Quantum bond vibrations in an acyclic C₁₁H₁₃⁺ skeleton

In a Su–Schrieffer–Heeger model without Coulomb terms, 10 π electrons in all, each of spin ½, move on 11 carbon atoms, bonded along 1–2–3–4–5–6–7–8, 3–11, 6–9–10. The one-electron matrix h has −t on each of the 10 bonds, and each t is the coordinate of its own untruncated oscillator, with the potential (t − 1)²/κ and the quantum ω. In units of an unstrained bond's hopping, κ = 1 and ω = 0.1. Enclose the ground energy E, counted from the free oscillators' zero-point energy.

Bounds are rounded outwards (lower ones down, upper ones up), and both terms of a bond's energy are rounded so as to lower it. The tables' gaps come from the printed numbers.

At t = 1, det(x + h) = x(x − 1)²(x + 1)²(x⁶ − 8x⁴ + 17x² − 5). The occupied Hückel levels are −2.092, −1.809, −1.000, −1.000, −0.591, which give −12.984. A Lewis structure that doubles 1–2, 3–11, 5–6, 7–8, 9–10, at t = 2, gives E ≤ −5·3 = −15.

At any geometry the electrons' energy is at least −tr|X| − μ, with X = h − μ, and tr|X| ≤ tr(A + XA⁻¹X)/2 for every matrix A > 0. That is quadratic in the t's, so H lies above a set of softened harmonic oscillators. For μ = 0 and a diagonal A, each atom adds −A/2. A bond gains −ct², with c the mean of 1/A on its two atoms, and its ground energy is −c/(1 − κc) + (ω/2)(√(1 − κc) − 1).
A = 2.4, as in McClelland's bound, gives E ≥ −11·1.2 − 10(0.7143 + 0.0119) = −20.462. Better, take A = 1.9 on the four atoms with one bond, 2.4 on the five atoms with two bonds and 2.9 on the two atoms with three bonds:
three bonds of type 1–2: c = 215/456, 1 − κc = 241/456, energy −0.8922 − 0.0137
one bond of type 1–3: c = 240/551, 1 − κc = 311/551, energy −0.7718 − 0.0125
one bond of type 2–2: c = 5/12, 1 − κc = 7/12, energy −0.7143 − 0.0119
five bonds of type 2–3: c = 265/696, 1 − κc = 431/696, energy −0.6149 − 0.0107
So E ≥ −(4·1.9 + 5·2.4 + 2·2.9)/2 − 3·0.9059 − 1·0.7843 − 1·0.7262 − 5·0.6256 = −20.0562.

From above, relaxing the bonds to t = 1 + κp, with p the bond order, moves the levels to −3.29, −2.86, −1.88, −1.86, −1.25, at an elastic cost of 4.694. From the unrounded levels, that determinant gives E ≤ −17.606, and mixing in states with one phonon and one electron–hole pair gives E ≤ −17.646 (10 ms). The unrounded levels' HOMO–LUMO gap goes from 0.591 to 1.250. The tables give upper minus lower bound relative to the upper bound's gain over Hückel, here 4.662. The choice A = |X|, with μ at the Fermi level, makes the inequality exact at one geometry. At the relaxed one its diagonal is 1.86, 2.25, 2.54, 2.03, 2.18, 2.30, 2.28, 1.77, 2.28, 1.77, 1.65. The first two rows are worked above, and each later bound is a separate certificate with a full matrix A.
A | E ≥ | gap
a number | −20.462 | 60%
by number of bonds | −20.0562 | 52%
|X| with every t ≈ 1.65 | no bound: the oscillators are unstable | undefined
|X| at the relaxed geometry | −17.825 | 3.8%
optimized (8 ms) | −17.816 | 3.6%

At the relaxed geometry the comparison potential touches the true one and is convex, so for classical nuclei that geometry is the global minimum (to 10⁻⁶ in energy). The optimized A leaves frequencies of 0.37, 0.44, 0.47, 0.51, 0.56, 0.65, 0.71, 0.72, 0.76, 0.78 times ω. Against the determinant it loses 0.210, 3.4% of that in the potential's minimum and 96.6% in zero-point energy, while the phonon admixture gains 0.040. Uncertified:
bonds | Hückel p | relaxed t | mean t in the lower bound
1–2 | 0.91 | 1.95 | 1.94
2–3 | 0.40 | 1.30 | 1.31
3–4 | 0.48 | 1.41 | 1.42
3–11 | 0.76 | 1.85 | 1.82
4–5 | 0.71 | 1.75 | 1.73
5–6 | 0.56 | 1.56 | 1.55
6–7, 6–9 | 0.48 | 1.43 | 1.43
7–8, 9–10 | 0.85 | 1.88 | 1.87

one change | range of relaxed t | E ≥, relaxed A | E ≥, optimized A | E ≤ | gap
ω = 0.03 | as above | −17.673 | −17.672 | −17.619 | 1.1%
ω = 0.3 | as above | −18.260 | −18.200 | −17.714 | 10%
ω = 0.5 | as above | −18.695 | −18.556 | −17.772 | 16%
ω = 1 | as above | −19.782 | −19.373 | −17.889 | 30%
κ = 0.1 | 1.04 to 1.09 | −13.468 | −13.468 | −13.445 | 5.0%
κ = 0.2 | 1.08 to 1.18 | −13.951 | −13.950 | −13.907 | 4.7%
κ = 0.3 | 1.11 to 1.28 | −14.433 | −14.432 | −14.370 | 4.5%
κ = 1.2 | 1.34 to 2.15 | unstable | −18.789 | −18.591 | 3.5%
κ = 1.5 | 1.40 to 2.45 | unstable | −20.256 | −20.016 | 3.4%